Anticommutation bounds for the Kitaev model in a field on a triangle of triangles

With Pauli matrices X, Y, Z on 9 sites, H is the sum of
XᵢXⱼ on i–j = 1–3, 4–5, 6–7, 8–9
YᵢYⱼ on i–j = 1–2, 3–4, 5–6, 7–9
ZᵢZⱼ on i–j = 1–9, 2–3, 4–6, 7–8
−Zᵢ on every site
Bound its lowest eigenvalue E₀.

Bounds, including those on the stars' eigenvalues, are rounded outwards (lower ones down, upper ones up). Percentages come from the printed bounds.

The 21 terms alone give E₀ ≥ −21×1 = −21. If strings P anticommute in pairs, (Σ cP)² = Σ c². Split H into such groups, and add up their minima:
  X₁X₃ + Y₁Y₂ + Z₂Z₃ ≥ −√3
  X₄X₅ + Y₃Y₄ − Z₄ ≥ −√3
  X₆X₇ + Y₅Y₆ − Z₆ ≥ −√3
  X₈X₉ + Y₇Y₉ + Z₇Z₈ ≥ −√3
  the 9 terms left, one by one, ≥ −9
So E₀ ≥ −4×√3 − 9×1 ≥ −15.929.

Halving some terms between two groups does better:
  0.5X₁X₃ + 0.5Y₁Y₂ − Z₁ ≥ −√1.5
  0.5X₁X₃ + 0.5Y₃Y₄ + Z₂Z₃ ≥ −√1.5
  0.5X₄X₅ + 0.5Y₃Y₄ + Z₄Z₆ ≥ −√1.5
  0.5X₄X₅ + 0.5Y₅Y₆ − Z₅ ≥ −√1.5
  0.5X₆X₇ + 0.5Y₅Y₆ − Z₆ ≥ −√1.5
  0.5X₆X₇ + 0.5Y₇Y₉ − Z₇ ≥ −√1.5
  0.5X₈X₉ + 0.5Y₇Y₉ + Z₇Z₈ ≥ −√1.5
  0.5X₈X₉ − Z₉ ≥ −√1.25
  0.5Y₁Y₂ − Z₂ ≥ −√1.25
  the 4 terms left, one by one, ≥ −4
So E₀ ≥ −7×√1.5 − 2×√1.25 − 4×1 ≥ −14.810.

Or split H into stars, each with the field on a site and half of each of its bonds. Their lowest eigenvalues are at least −1.659 for {1,3,4,6,7,9}, −1.582 for {2,8} and −1.225 for {5}, so E₀ ≥ −14.343.

From above, take a stabilizer state with Z₂ = Z₄ = Z₅ = Z₈ = Z₉ = +1 and X₁X₃ = X₆X₇ = −1. The other 14 terms average 0, as each anticommutes with one of these (X₄X₅ with Z₄, X₈X₉ with Z₈, Y₁Y₂ with Z₂, Y₃Y₄ with Z₄, Y₅Y₆ with Z₅, Y₇Y₉ with Z₉, Z₁Z₉ with X₁X₃, Z₂Z₃ with X₁X₃, …). So E₀ ≤ −7×1 = −7.

Diagonalization certifies −8.87534 ≤ E₀ ≤ −8.87533. Relative to that upper bound, the groups are 67% off, the stars 62% and the stabilizer state 21%. A moment bound minimizes ⟨H⟩ requiring only ⟨O†O⟩ ≥ 0, for O in the span of 1 and:
  the 27 single Paulis (117 moments after symmetry): E₀ ≥ −12.806, 44% off
  the 21 terms, knowing only which anticommute (Lovász): E₀ ≥ −14.277, 61% off
  the terms, with their true products (182 moments): E₀ ≥ −9.437, 6.3% off
  + all strings on a site or bond (1524 moments, 1 s): E₀ ≥ −8.981, 1.2% off
  + products of touching terms (1871 moments, 2 s): E₀ ≥ −8.928, 0.59% off
  + products of any two terms (4686 moments, 27 s): E₀ ≥ −8.8774, 0.023% off

Uncertified means of each type of term:
term | Lovász | last relaxation | a ground state
XX | −0.304 | −0.553 | −0.552
YY | −0.304 | −0.553 | −0.552
ZZ | −0.906 | 0.104 | 0.109
Z | 0.913 | 0.541 | 0.544